The spin of four strongly repelling electrons on a seven-site cluster with 10 bonds

The seven sites have one orbital each, and the 10 bonds are 1–2–…–7, 1–6, 1–7, 4–7 and 5–7. The Hamiltonian is H = −t Σ hᵢⱼ + U Σ nᵢ↑nᵢ↓, where hᵢⱼ = Σσ (c†ᵢσ cⱼσ + h.c.) hops along a bond. Here t = 1, so energies are in units of t.

This finite Hubbard model holds four electrons, and E(S) is its lowest energy with total spin S. Which spin does the ground state have at large U, and from which U on can that be proved?

Each U that suffices for the proof is rounded up, as are bounds marked ≤. Ratios come from the printed numbers.

The one-electron levels are −3.06644, −1.22219, −1, 0.65222, 1, 1.63640 and 2. The fully polarized state fills the lowest four, for an energy of −4.6364 at any U. Let T be the hopping, P project on states with no doubly occupied site, and Q = 1 − P. At U = ∞ only PTP is left.

S | multiplets in P | in Q | lowest of T | lowest of PTP
0 | 70 | 126 | −8.5773 | −5.3375
1 | 105 | 105 | −8.3551 | −5.7304
2 | 35 | 0 | −4.6364 | −4.6364

The triplet wins at U = ∞, and since that state feels no repulsion, its energy E* ≈ −5.7304 is an upper bound at every U. For another spin, let γ be the height of PTP above E*, and κ the depth of T below E*, so that Q(H − E*)Q ≥ U − κ. With B = QTP, the Schur complement shows that this spin lies above E* once U > κ + ‖B(PTP − E*)⁻¹B†‖, and more crudely once U > κ + ‖B‖²/γ. For S = 0 the crude value is about 2.8469 + 19.88/0.3929. Keeping all of QHQ gives the exact U at which the spin passes E*. Each value is rounded up and verified (0.04 s in all), and covers every larger U. S = 2 has no states in Q, and stays above E*.

S | κ | γ | ‖B‖² | U that suffices: crude | with the resolvent | with all of QHQ
0 | 2.8469 | 0.3929 | 19.88 | 53.5 | 33.7 | 27.7

So the ground state is a triplet for every U ≥ 27.7. The crude test asks for 1.93 times that, and the resolvent for 1.22 times. The triplet's own energy is lower at finite U, and an upper bound found at one U holds for all smaller U. Using it in place of E* extends the proof a step at a time.

from U | E(1) ≤ | first other spin to reach it | proved down to U
27.7 | −6.1187 | 0 | 12.8
12.8 | −6.4799 | 0 | 7.75
7.75 | −6.8080 | 0 | 5.25
5.25 | −7.0902 | 0 | 3.8
3.8 | −7.3213 | 0 | 2.89
2.89 | −7.5027 | 0 | 2.3
2.3 | −7.6391 | 0 | 1.91
1.91 | −7.7385 | 0 | 1.65

Together these prove S = 1 for all U ≥ 1.65, where we stop. Uncertified values of E(S) − E*, for the spins that depend on U, are:

U | S = 0 | S = 1
1 | −2.289 | −2.273
2 | −1.874 | −1.985
5 | −1.120 | −1.395
10 | −0.553 | −0.903
20 | −0.135 | −0.518
50 | 0.170 | −0.224
100 | 0.280 | −0.115

Other electron numbers N < 7 go the same way.

N | E* | other S | κ | γ | ‖B‖² | U with the resolvent | with all of QHQ
2 | −5.0008 (S = 0) | 1 | −0.7122 | 0.7122 | 0.00 | 0 | 0
3 | −5.6528 (S = 1/2) | 3/2 | −0.3642 | 0.3642 | 0.00 | 0 | 0
5 | −4.5392 (S = 1/2) | 3/2 | 3.1637 | 0.2718 | 13.86 | 48.1 | 42.6
5 | the same | 5/2 | −0.9028 | 0.9028 | 0.00 | 0 | 0
6 | −2.7330 (S = 0) | 1 | 6.1920 | 0.0305 | 20.30 | 572 | 564
6 | the same | 2 | 3.9699 | 0.1213 | 13.37 | 111 | 106
6 | the same | 3 | −0.7330 | 0.7330 | 0.00 | 0 | 0